The transverse-field Ising model on a 7-site fragment of the triangular lattice, at Γ = 1

With Pauli matrices on 7 sites, H = C − Γ Σ Xᵢ and C = Σ J ZᵢZⱼ over 8 bonds:
J = 1 on 1–2, 1–4, 2–3, 2–4, 4–5, 4–6, 5–6, 6–7
Bound the lowest energy E₀.

Bounds are rounded outwards (lower ones down, upper ones up), and the values g(b) are rounded down before they are summed. Errors come from the printed bounds.

C is least, −4, in 18 configurations, such as {2,6} down, which frustrates 1–4, 4–5. So −4 − 7×1 = −11 ≤ E₀ ≤ −7, the energy with every X = 1. Give each site half of its bonds' energy, of size at most ½Σ|J|. Xᵢ anticommutes with that, so E₀ ≥ −2×√(1² + 0.5²) − 2×√(1² + 1²) − 2×√(1² + 1.5²) − √(1² + 2²) ≥ −10.907. That ignores frustration. Sharing out only 0.45C, and bounding the rest by C's minimum, E₀ ≥ −0.55×4 − 2×√(1² + 0.225²) − 2×√(1² + 0.45²) − 2×√(1² + 0.675²) − √(1² + 0.9²) ≥ −10.202.

No off-diagonal element is positive, so E₀ ≥ min Hψ/ψ over configurations, for any ψ > 0 (Barta). Take ψ = r^(C/2) with r = 0.7. If flipping site i raises C by 2bᵢ, then Hψ/ψ = Σ g(bᵢ) with g(b) = −b/2 − 0.7ᵇ, which is at least −2.241 at b = 4, −1.843 at 3, −1.49 at 2, −1.2 at 1, −1 at 0, −0.929 at −1, −1.041 at −2, −1.416 at −3, −2.165 at −4. The worst configuration at each value of C:
C | configurations | down spins of the worst | Hψ/ψ
−4 | 18 | {2,6} | 2g(3) + 2g(1) + 3g(0) ≥ −9.086
−2 | 36 | {3,4} | g(4) + 2g(1) + 2g(0) + 2g(−1) ≥ −8.499
0 | 30 | {3,6} | g(3) + 2g(1) + g(0) + g(−1) + 2g(−2) ≥ −8.254
2 | 24 | {2} | g(3) + g(1) + g(0) + g(−1) + 2g(−2) + g(−3) ≥ −8.47
4 | 14 | {1,2,4,5,6} | 2g(1) + 2g(−1) + 2g(−2) + g(−4) ≥ −8.505
6 | 4 | {3} | g(1) + 2g(−1) + 2g(−2) + g(−3) + g(−4) ≥ −8.721
8 | 2 | {} | 2g(−1) + 2g(−2) + 2g(−3) + g(−4) ≥ −8.937
So Barta's bound is E₀ ≥ −9.086.

The eigenvector certifies −8.44976 ≤ E₀ ≤ −8.44975. It has mean X ≈ 0.85, and weight ≈ 0.49 on the 18 minima of C. Optimized Barta and Rayleigh bounds, with sizes counted after symmetry, and errors from that upper end relative to the 1.44975 that it gains below −7:
  log ψ ∝ C (1 parameter): −9.076 (43%) and −8.418 (2.2%)
  a weight per bond (4 parameters): −8.752 (21%) and −8.429 (1.4%)
  + ZᵢZⱼ at distance 2 (9 parameters): −8.534 (5.8%) and −8.4481 (0.11%)
  + all ZᵢZⱼ (12 parameters): −8.512 (4.3%) and −8.44892 (0.057%)
  + any function of each bᵢ (15 parameters): −8.467 (1.2%) and −8.44965 (<0.01%)
Minimizing ⟨H⟩ subject only to ⟨O†O⟩ ≥ 0 needs no enumeration. It gives −8.593 (9.9%; 40 moments) with O spanned by 1 and single Paulis, −8.593 (9.9%; 68 moments) with bond ZZ too and −8.45016 (0.028%; 297 moments) with all bond strings.

The two simple lower bounds at other fields, each retuned, with wC shared out among the sites and the rest bounded by C's minimum:
Γ | w | anticommutation ≥ | r | Barta ≥ | E₀ ≤
0.25 | 0.1 | −5.56 | 0.48 | −5.05 | −4.68
3 | 1 | −22.73 | 0.8603 | −21.99 | −21.59
10 | 1 | −70.55 | 0.9525 | −70.34 | −70.19